Relaxation rate of a facilitated spin chain with additive rates

In equilibrium the sites of an infinite chain independently hold 0 or 1, with probabilities 1/4 and 3/4. Site i is redrawn at a rate equal to the number of the sets {i + 2}, {i + 3} and {i − 1, i + 1} that hold only 1's. Bound the generator's gap Δ.

All bounds are rounded outwards (lower ones down, upper ones up). The percentage width comes from the printed bounds, as does the percentage after “at least”, which is rounded down.

Minus the generator is H = Σhᵢ, where hᵢ = g(1 − average over site i), and the rate g depends on the context, which is written with a dot for that site. A site with 111 on its right is always mobile, so that string can spread to free any site, and only constants are invariant.

On 2 free sites (in parentheses) between fixed ones, the slowest blocks of H are
0(00,01)001 (and 2 more with this spectrum): [[3,−3], [−1,1]]/4, eigenvalues 0, 1
0(00,01,10,11)010: [[6,−3,−3,0], [−1,4,0,−3], [−1,0,4,−3], [0,−1,−1,2]]/4, eigenvalues 0, 1 (×2), 2
0(00,01,10,11)011: [[9,−6,−3,0], [−2,5,0,−3], [−1,0,7,−6], [0,−1,−2,3]]/4, eigenvalues 0, 1, 2, 3
0(00,01,10,11)100 (and 1 more with this spectrum): [[3,0,−3,0], [0,3,0,−3], [−1,0,4,−3], [0,−1,−1,2]]/4, eigenvalues 0, 1/2, 1, 3/2
0(00,01,10,11)101 (and 1 more with this spectrum): [[6,−3,−3,0], [−1,4,0,−3], [−1,0,7,−6], [0,−1,−2,3]]/4, eigenvalues 0, 1, 3/2, 5/2
1(00,01,10,11)100: [[3,0,−3,0], [0,6,0,−6], [−1,0,4,−3], [0,−2,−1,3]]/4, characteristic polynomial x(16x³ − 64x² + 75x − 24), eigenvalues 0, 0.523, 1.35, 2.13
1(00,01,10,11)101: [[6,−3,−3,0], [−1,7,0,−6], [−1,0,7,−6], [0,−2,−2,4]]/4, characteristic polynomial x(4x − 7)(4x² − 17x + 16), eigenvalues 0, (17 − √33)/8, 7/4, (17 + √33)/8

On 3 free sites, the slowest blocks of H are
0(000,001,010,011,100,101,110,111)001: [[3,−3,0,0,0,0,0,0], [−1,4,0,0,0,−3,0,0], [0,0,3,−3,0,0,0,0], [0,0,−1,4,0,0,0,−3], [0,0,0,0,3,−3,0,0], [0,−1,0,0,−1,5,0,−3], [0,0,0,0,0,0,3,−3], [0,0,0,−1,0,−1,−1,3]]/4, characteristic polynomial x(2x − 1)(x − 1)(2x − 3)(8x² − 12x + 3)(8x² − 20x + 9), eigenvalues 0, (3 − √3)/4, 1/2, (5 − √7)/4, 1, …
1(000,001,010,011,100,101,110,111)001: [[3,−3,0,0,0,0,0,0], [−1,4,0,0,0,−3,0,0], [0,0,6,−3,0,0,−3,0], [0,0,−1,7,0,0,0,−6], [0,0,0,0,3,−3,0,0], [0,−1,0,0,−1,5,0,−3], [0,0,−1,0,0,0,4,−3], [0,0,0,−2,0,−1,−1,4]]/4, characteristic polynomial x(x − 1)(2x − 3)(128x⁵ − 832x⁴ + 1944x³ − 2000x² + 886x − 135), eigenvalues 0, 0.329, 0.572, 1, 1.19, …

Upper bounds. A test function Σₓe^(ikx)uₓ gives Δ ≤ f/S, its Dirichlet form over its variance, per site. Below, [w] is 1 where the string w occurs and 0 elsewhere. For u = [0] at k = 0, f sums probability × rate × |change|² over one direction of each move that contributes: (1→0)001 9/256 × 1/4 × 1; (1→0)010 9/256 × 1/4 × 1; (1→0)011 27/256 × 1/2 × 1; 0(1→0)101 27/1024 × 1/4 × 1; 0(1→0)110 27/1024 × 1/4 × 1; 0(1→0)111 81/1024 × 1/2 × 1; 1(1→0)100 27/1024 × 1/4 × 1; 1(1→0)101 81/1024 × 1/2 × 1; 1(1→0)110 81/1024 × 1/2 × 1; 1(1→0)111 243/1024 × 3/4 × 1. S is the Fourier sum of the covariances at all distances, and both come from unrounded values. The best few distinct bounds from each length of string, with k the best multiple of π/2 or π/3 for each u:
u | mean | covariance at distance 0, 1, … | k | S | f | Δ ≤
[0] | 1/4 | 3/16 | 0 | 3/16 | 99/256 | 33/16
[00] | 1/16 | 15/256, 3/256 | 0 | 21/256 | 45/256 | 15/7
[01] | 3/16 | 39/256, −9/256 | π | 57/256 | 63/128 | 42/19
[100] | 3/64 | 183/4096, −9/4096, −9/4096 | π/2 | 201/4096 | 963/8192 | 321/134
[101] | 9/64 | 495/4096, −81/4096, 27/4096 | π | 711/4096 | 3285/8192 | 365/158
[0000] | 1/256 | 255/65536, 63/65536, 15/65536, 3/65536 | 0 | 417/65536 | 477/32768 | 318/139
[00000] | 1/1024 | 0.000976, 0.000243, 0.0000601, 0.0000143, … | 0 | 0.001616 | 0.003639 | 2.26
[000000] | 1/4096 | 0.000244, 0.0000610, 0.0000152, 3.76×10⁻⁶, … | 0 | 0.000406 | 0.000910 | 2.25
Optimizing u on 2, 3, 7, 9 sites (2, 4, 64, 256 parameters, 0.5 s) gives Δ ≤ 1.85, 1.75, 1.44, 1.42 at k = 0.

Lower bounds. Let εₘ be the least nonzero level of m consecutive terms with the worst fixed boundary. Terms more than 3 apart commute, so their products are ≥ 0, and ‖h‖ ≤ 3. Squaring the block and adding its translates, as Knabe did, then gives Δ ≥ (mεₘ − 3² × 3)/(m − 3), which no length below makes positive. More flexibly, a semidefinite program makes Σᵢⱼhᵢhⱼ/(m − |i − j|) − γΣhᵢ/m + Y⊗1 − 1⊗Y ≥ 0 on the block, where Y acts on the excited states of m − 1 terms, within each class of strings that they connect. Over all translates Y cancels and only distant products are missing, so H² ≥ γH and Δ ≥ γ.
m | largest matrix | εₘ ≥ | that boundary | unknowns in Y | γ | seconds
4 | 16 | 0.3279 | 0…001 | 405 | 0.519 | 0.2
5 | 32 | 0.3279 | 0…001 | 1749 | 0.519 | 2
6 | 64 | 0.3279 | 0…001 | 7253 | 0.519 | 50
7 | 128 | 0.3279 | 0…001 | – | not run | 0.2
8 | 256 | 0.3279 | 0…001 | – | not run | 0.8

What mattered at m = 5. Each version of that inequality is limited by a worst block state (uncertified), whose products at distance 0, 1, … add up to about the best γ, in units of its energy. With Y = 0 it has 1, 22, 12, 1, 64% of its energy on successive terms, whereas Y forces equal shares.
version | % of its energy in the leading contexts | products by distance | γ
Y = 0 | 0·001: 85, 0·010: 10, 1·010: 3, 1·001: 1, the rest: 1 | 1.003, 0.295, −0.424, −0.914, 0.0001 | none
no products beyond distance 3 | 1·100: 53, 1·010: 32, 0·010: 11, 1·110: 3, the rest: 1 | 1.032, −0.512, ≈0, ≈0 | 0.519
full | 1·100: 53, 1·010: 32, 0·010: 11, 1·110: 3, the rest: 1 | 1.032, −0.512, ≈0, ≈0, ≈0 | 0.519

So 0.519 ≤ Δ ≤ 1.42, a width of 63% of the upper bound. The level ε₈ ≤ 0.3280, with ≈0, ≈0, ≈0, ≈0, <1, 36, 42, 22% of its energy on successive terms (averaged over its degenerate states), lies at least 36% below Δ: the ends put it inside the bulk gap.